Is there a gap in a qutrit chain with the moves 01 ↔ 10 and 12 ↔ 21?

Each site of an infinite chain has the states |0⟩, |1⟩, |2⟩, and H = Σhᵢ, where hᵢ acts on 2 consecutive sites as P₁ + 2P₂ + 2P₃, with orthogonal projectors on
P₁: 2|01⟩ − |10⟩
P₂: |12⟩ − |21⟩
P₃: |20⟩
Bound Δ, the infimum of the positive spectrum over all finite defects and domain walls between zero-energy states.

Lower bounds on the levels εₘ are rounded down.

The moves conserve the counts N(1) and N(2). Up to period 3, the repeating patterns on which no term acts are 0, 1 and 2.

On 3 sites, h₁+h₂ splits the strings on which it acts into connected classes:
001 010 100 (and 1 more with this spectrum): [[4,−2,0], [−2,5,−2], [0,−2,1]]/5, eigenvalues 0, 3/5, 7/5
012 021 102: [[9,−5,−2], [−5,5,0], [−2,0,1]]/5, characteristic polynomial x(5x² − 15x + 6), eigenvalues 0, (15 − √105)/10, (15 + √105)/10
020 (and 3 more with this spectrum): 2
112 121 211 (and 1 more with this spectrum): [[1,−1,0], [−1,2,−1], [0,−1,1]], eigenvalues 0, 1, 3
120 201 210: [[15,0,−5], [0,14,−2], [−5,−2,6]]/5, characteristic polynomial 5x³ − 35x² + 71x − 34, eigenvalues 0.691, 2.82, 3.49

Lower bounds. Let εₘ be the least nonzero level of m consecutive terms with open ends. Terms more than 1 apart commute, so their products are ≥ 0, and ‖h‖ ≤ 2. Squaring the block and adding its translates, as Knabe did, then gives Δ ≥ (mεₘ − 2)/(m − 1), which no length below makes positive. A semidefinite program also looks for a γ for which H² − γH splits into positive m-term pieces and positive distant products, so Δ ≥ γ.
m | largest matrix | εₘ ≥ | in the class of | unknowns in the program | γ | seconds
2 | 3 | 0.4753 | 012 | 3 | fails (≈ −0.066) | 0.02
3 | 6 | 0.2894 | 0122 | 25 | fails (≈ −0.0035) | 0.05
4 | 10 | 0.1774 | 00122 | 153 | fails (≈ −0.00090) | 0.1
5 | 20 | 0.1179 | 001222 | – | not run | 0.08
6 | 35 | 0.0815 | 1111120 | – | not run | 0.2
7 | 70 | 0.0588 | 11111120 | – | not run | 0.5

Upper bounds. H maps a finite defect in such patterns only to other shapes and positions of it, and any positive level among these is at least Δ (z is the Bloch phase per step, tried at ±1). A search of hundreds of defects for low levels gave these examples:
- …000 1 000… only hops, in steps of 1. On it 5H = 5 − 2z − 2z⁻¹. At z = 1 this is 1/5.
- …111 2 111… only hops, in steps of 1. On it H = 2 − z − z⁻¹. Its rank is 0 at z = 1 but 1 at z = −1. So a band rises continuously from zero, as about 1.0 times the squared change in wave number.

Hence Δ = 0, and no block of any length could give a positive bound.